Quantum free energy of a crystal with the square structure at T = 1/8

An infinite planar crystal has lattice vectors (1, 0) and (0, 1), with A of mass 1 at (0, 0). Each pair along a unit vector n has energy ½κ(n·(u − u′))² in its in-plane displacements, with κ = 3 at distance 1 and κ = 1 at distance √2. With ħ and Boltzmann's constant 1, bound W, the excess of the quantum over the classical free energy per mode.

Bounds are rounded outwards (lower ones down, upper ones up), and the gaps between them come from the printed numbers.

W is the mean of g = T ln(sinh y/y), y = 4√x, over the eigenvalues x = ω² of D, the matrix of force constants. As a sum of T ln(1 + x/ν²) over Matsubara frequencies ν, g(x) has derivatives of alternating sign. Since (a − b)² ≤ 2a² + 2b² for each spring, x is at most twice the highest ω² of one atom with the rest clamped, so x ≤ 16.

Each site has four springs of 3 and four springs of 1, so its own block of D has eigenvalues 8, 8 and it adds to tr D² 2×8² + 4×9 + 4×1 = 168.

For k = 0, 1, …, the moments mₖ = ⟨xᵏ⟩ begin 1, 8, 84, 992, 12466, 162723, 2180553, 29804790. The means of (16 − x)xᵏ begin 8, 44, 352, 3406, 36733, 423015.

A Gauss, Radau or Lobatto rule replaces the spectrum by a few weighted nodes with the same moments up to order K, fixing none, one or both ends of x's range as nodes. The others are the roots of a polynomial that is orthogonal under the weight which vanishes at those ends. The rule integrates a Hermite interpolant of g, whose remainder has one sign, so rules with a node at 0 give lower bounds and the others upper bounds.
K = 1: Lobatto gives (1/2) g(0) + (1/2) g(16), so W ≥ 0.783.
   Gauss gives g(8), so W ≤ 1.025.
K = 2: Radau gives (5/21) g(0) + (16/21) g(21/2), so W ≥ 0.924.
   Radau gives (16/21) g(11/2) + (5/21) g(16) ≈ 0.6142 + 0.3730, so W ≤ 0.988.
K = 3: Lobatto gives (5/32) g(0) + (11/16) g(8) + (5/32) g(16) ≈ 0 + 0.704 + 0.245, so W ≥ 0.949.
   Gauss, from the roots of x² − 16x + 44, gives 0.5000 g(8 − 2√5) + 0.5000 g(8 + 2√5) ≈ 0.3002 + 0.6741, so W ≤ 0.975.
K = 4: Radau, from the roots of 22x² − 410x + 1577, gives (145/1577) g(0) + 0.51330 g(5.426) + 0.39475 g(13.21) ≈ 0 + 0.410 + 0.551, so W ≥ 0.961.
   Radau, from the roots of 22x² − 294x + 649, gives 0.39475 g(2.7899) + 0.51330 g(10.574) + (145/1577) g(16) ≈ 0.2018 + 0.6255 + 0.1441, so W ≤ 0.972.
K = 5: Lobatto, from the roots of 1298x² − 20867x + 66459, gives 0.0662250 g(0) + 0.437002 g(4.37609) + 0.432746 g(11.7002) + 0.0640270 g(16) ≈ 0 + 0.3032 + 0.5611 + 0.1003, so W ≥ 0.9646.
   Gauss, from the roots of 58x³ − 1383x² + 8991x − 13292, gives 0.2850 g(2.093) + 0.4204 g(7.910) + 0.29462 g(13.842) ≈ 0.1189 + 0.4276 + 0.4231, so W ≤ 0.9696.
K = 6: Radau, from the roots of 66460x³ − 1829236x² + 14859200x − 32757631, gives 0.049196 g(0) + 0.362087 g(3.56996) + 0.36844 g(9.657) + 0.22028 g(14.297) ≈ 0 + 0.21915 + 0.42449 + 0.32257, so W ≥ 0.9662.
   Radau, from the roots of 70420x³ − 1434644x² + 7648788x − 8925313, gives 0.21046 g(1.6200) + 0.3799 g(6.265) + 0.363109 g(12.4873) + 0.04654 g(16) ≈ 0.07288 + 0.33313 + 0.48989 + 0.07292, so W ≤ 0.9689.

Gaps are relative to the last row's midpoint, W ≈ 0.968, and some odd K are skipped.
K | W ≥ | W ≤ | gap/W
6 | 0.9662 | 0.9689 | 0.28%
7 | 0.9669 | 0.9684 | 0.15%
8 | 0.96734 | 0.96817 | 0.086%
10 | 0.96768 | 0.96797 | 0.030%
12 | 0.96778 | 0.96790 | 0.012%
14 | 0.967827 | 0.967868 | 0.0042%
16 | 0.967841 | 0.967858 | 0.0018%
18 | 0.9678467 | 0.9678532 | 0.00067%
These rules and 18 exact moments took 0.1 s. The Wigner–Kirkwood series begins 8/3 − 224/15 + 507904/2835 − 12765184/4725 ≈ −2535, with growing terms. Over a range of T, K = 8 gives:
T | W ≥ | W ≤
1/2 | 0.526311 | 0.526312
1/4 | 0.766350 | 0.766419
1/8 | 0.96734 | 0.96817
1/16 | 1.1097 | 1.1121
1/32 | 1.2019 | 1.2057

The derivatives of √x alternate too, so the K = 18 rules put the zero-point energy per mode at 1.34071 ≤ ⟨ω⟩/2 ≤ 1.34147.